A Delsarte–Yudin test of an extended cyclic code of length 11 and dimension 5 over GF(3) as a ground state of −r on S²¹

N = 243 classical particles lie on the unit sphere in ℝ²², and r is the chord between two. The energy E sums −r over all 29403 pairs, and E₀ is its minimum. The candidate is the sequences of length 10 over GF(3) that obey the linear recurrence with characteristic polynomial z⁵ + z⁴ + 2z³ + z² + 2z + 2, each followed by its sum, with each symbol replaced by a vertex of an equilateral triangle centred at 0 and the whole vector normalized.

Bounds are rounded outwards (lower ones down, upper ones up). Unlike other decimals, differences from a bound (also as percentages) use its printed value, and shares of the slack are rounded so that they add up.

Words that differ in w places have the inner product 1 − (3/22)w. The code is linear, and listing it gives each word's partners as 20 at w = 4, 40 at w = 6, 60 at w = 7, 70 at w = 8, 40 at w = 9, 10 at w = 10, 2 at w = 11.

With t = x·y = 1 − r²/2, a pair has f(t) = −(2 − 2t)^(1/2). The zonal polynomials of S²¹ are P₁ = t, P₂ = (22t² − 1)/21, P₃ = (8t³ − t)/7, P₄ = (208t⁴ − 48t² + 1)/161, … Decimals are calculated from unrounded values, and then rounded.
t | partners n | f | P₂ | P₃ | P₄
−1/2 | 2 | −1.732051 | 3/14 | −1/14 | 2/161
−4/11 | 10 | −1.651446 | 1/11 | −4/1331 | −3577/336743
−5/22 | 40 | −1.566699 | 1/154 | 355/18634 | −0.0057416
−1/11 | 70 | −1.477098 | −3/77 | 113/9317 | 9041/2357201
1/22 | 60 | −1.381699 | −1/22 | −17/2662 | 82/14641
2/11 | 40 | −1.279204 | −1/77 | −178/9317 | −5263/2357201
5/11 | 20 | −1.044466 | 13/77 | 395/9317 | −559/2357201
So E/N = ½ Σ n f = −170.5014. The candidate's structure factors S_k = 1 + Σ n P_k are S₁ = 0, S₂ = 0, S₃ = 19926/9317, S₄ = 1.1994, so it's a 2-design. Any configuration's S_k are sums of squares, and for h = Σ c_k P_k,
2E/N = 243c₀ − h(1) + Σ n (f − h) + Σ_(k≥1) c_k S_k.
A bound needs h ≤ f and c₁, c₂, … ≥ 0.

In an ideal 3-design, the 242 partners would have Σt = −1, Σt² = 221/22, Σt³ = −1. Gauss quadrature puts them at the roots of 4840t² + 462t − 199, that is at −0.256, 0.1606, with weights 95.68, 146.32. Let h touch f nearby. The divided differences of f at −1/4, −1/4, 1/5, 1/5 are
order 0: −1.581139, −1.581139, −1.264911, −1.264911
order 1: 0.6324555, 0.7027284, 0.7905694
order 2: 0.1561619, 0.1952023
order 3: 0.08675659
Newton's products expand as
t + 1/4 = 1/4 + P₁
(t + 1/4)² = 19/176 + (1/2) P₁ + (21/22) P₂
(t + 1/4)²(t − 1/5) = 1/880 + (7/80) P₁ + (63/220) P₂ + (7/8) P₃
So h = −1.406068 + 0.7181277 P₁ + 0.1739075 P₂ + 0.07591202 P₃. The slack f − h = (t + 1/4)²(t − 1/5)² f⁽⁴⁾(ξ)/24 is nonnegative, like every derivative of f. Hence E₀/N ≥ (243c₀ − h(1))/2 ≈ (243 × (−1.406068) − (−0.4381208))/2, and
−170.619 ≤ E₀/N ≤ −170.501.

These bounds differ by 0.118, which is 30% of the 0.396 saved over random positions. Of the slack, 1.0% comes from t = −1/2, 0.7% from t = −4/11, 0.1% from t = −5/22, 3.3% from t = −1/11, 3.0% from t = 1/22, 0.1% from t = 2/11, 22.3% from t = 5/11 and 69.5% from S₃.

Lower degrees give −171.48 (degree 1, contacts at −0.004) and −170.86 (degree 2, contacts at −1, 0.038).